Sturmian bounds for H₆⁵⁺ as a piece of the face-centred cubic lattice

Nuclei 1–6, each of charge 1, are fixed at (0,0,0), (1,1,0), (1,2,1), (2,0,0), (2,1,1) and (3,2,1), in units of 2/√2. An electron in ℝ³, at distances r₁, …, r₆ from them, has H = −½Δ − 1/r₁ − … − 1/r₆ in atomic units. We enclose its ground energy E.

Bounds are rounded outwards (lower ones down, upper ones up), and the ratios Mv/v up for E's lower bound and down for its upper one. Gaps and percentages of −E come from the printed bounds.

The point group Ci makes the sites within {1,6}, {2,5} and {3,4} equivalent. The table gives the distances Rᵢⱼ, the potential of the other charges Zⱼ, and ⟨H⟩ (rounded up) in each nucleus's own 1s orbital. Distances, overlaps and matrices are shown rounded, but used unrounded.
site | to 1 | to 2 | to 3 | to 4 | to 5 | to 6 | Σ Zⱼ/Rᵢⱼ | 1s energy
1 | 0 | 2 | 3.46 | 2.83 | 3.46 | 5.29 | 1.62 | −2.08
2 | 2 | 0 | 2 | 2 | 2 | 3.46 | 2.29 | −2.67
3 | 3.46 | 2 | 0 | 3.46 | 2 | 2.83 | 1.93 | −2.36
Site 2 gives E ≤ −2.67, and merging all 6 units of charge gives E ≥ −18.

In the inner product of −½Δ + k²/2, k/rᵢ = Σₙ Pᵢₙ/n, where Pᵢₙ projects on the n² Sturmians of shell n about site i (hydrogen orbitals, all with exponent k). So H ≥ −k²/2 exactly when K = Σ ZᵢPᵢₙ/n is at most k (Birman–Schwinger). Past shell N, replacing 1/n by 1/(N+1) raises K and gives a lower bound on E, while replacing it by 0 gives an upper bound. As Σₙ Pᵢₙ = 1, either leaves a finite matrix.

For N = 1, K ≤ 3 + ½Σ ZᵢPᵢ₁, and that sum's nonzero eigenvalues are those of Mᵢⱼ = S(Rᵢⱼ)Zⱼ, with the overlap S(R) = (1+kR)e^(−kR). For a positive v, the top one lies between the least and greatest (Mv)ᵢ/vᵢ (Collatz–Wielandt). At k = 3.55, S(2) = 0.0067 and the rest are under 0.0005. With v = 1 the greatest ratio is 1.027. So K ≤ 3 + 1.027/2 ≤ 3.55, and E ≥ −6.30125.
For the upper bound, K ≥ Σ ZᵢPᵢ₁. At k = 1.55, S(2) = 0.185, S(2.83) = 0.067, S(3.46) = 0.030 and S(5.29) = 0.0025. Here are M, with its columns summed over equivalent sites, and a v:
M | 1,6 | 2,5 | 3,4 | v | Mv/v
1 | 1.003 | 0.214 | 0.097 | 2 | 1.576
2 | 0.214 | 1.185 | 0.369 | 4 | 1.568
3 | 0.097 | 0.369 | 1.030 | 3 | 1.586
So K reaches 1.568 ≥ 1.55, and E ≤ −1.20125.

More shells, with k tuned, give these bounds in interval arithmetic. Only functions invariant under Ci are needed, as the ground state is positive.
N | functions | tail 6/(N+1) | lower | upper | gap/(−E) | time
1 | 3 | 3 | −6.17 | −1.22 | 167% | 10 ms
2 | 15 | 2 | −3.77 | −1.85 | 65% | 20 ms
3 | 42 | 3/2 | −3.17 | −2.39 | 26% | 20 ms
4 | 90 | 6/5 | −3.04 | −2.73 | 10% | 20 ms
6 | 273 | 6/7 | −2.987 | −2.942 | 1.5% | 60 ms
8 | 612 | 2/3 | −2.978 | −2.960 | 0.61% | 0.4 s
12 | 1950 | 6/13 | −2.9735 | −2.9680 | 0.19% | 6.5 s
From N = 8 to 12 the gap falls like N^−2.9. The upper bound passes site 2's −2.67 by N = 4. An uncertified Ritz calculation in 294 Gaussians gives −2.9715.

A cut only misprices the weight beyond it. Here, uncertified, are the N = 12 trial state's weights ⟨Pᵢₙ⟩ in percent, the Gaussians' ⟨1/rᵢ⟩ = −∂E/∂Zᵢ, and the same derivative of the N = 2 lower bound.
site | n=1 | 2 | 3 | 4 | 5 | 6 | n>6 | ⟨1/rᵢ⟩ | at N=2
1 | 1.4 | 6.1 | 19.3 | 31.9 | 24.9 | 9.6 | 6.8 | 0.390 | 0.859
2 | 28.9 | 33.3 | 24.8 | 9.6 | 1.3 | 0.8 | 1.3 | 0.848 | 1.34
3 | 8.8 | 21.1 | 34.2 | 25.5 | 6.6 | 1.3 | 2.5 | 0.581 | 1.06
So ⟨−½Δ⟩ ≈ −2.972 + 2×0.390 + 2×0.848 + 2×0.581 ≈ 0.67. Cutting only some sites from 8 shells to 2 drops the lower bound from −2.978 to −3.300 for {1,6} (11% of −E), −3.118 for {3,4} (4.7%) and −3.035 for {2,5} (1.9%).

Multiplying every length by t, at N = 8, with the nuclear repulsion U ≥ 5.839/t:
t | E | gap/(−E) | E + U at least
0.25 | [−7.8121, −7.8059] | 0.079% | 15.5
0.5 | [−4.9800, −4.9707] | 0.19% | 6.69
0.75 | [−3.708, −3.694] | 0.38% | 4.07
1 | [−2.978, −2.960] | 0.61% | 2.86
1.25 | [−2.505, −2.480] | 1.0% | 2.16
1.5 | [−2.174, −2.140] | 1.6% | 1.71
2 | [−1.750, −1.687] | 3.7% | 1.16
E rises with t (Lieb–Simon), so each row's lower bound holds out to the next, starting from −18 at t = 0. That keeps E + U above hydrogen's −0.5 for all t ≤ 2.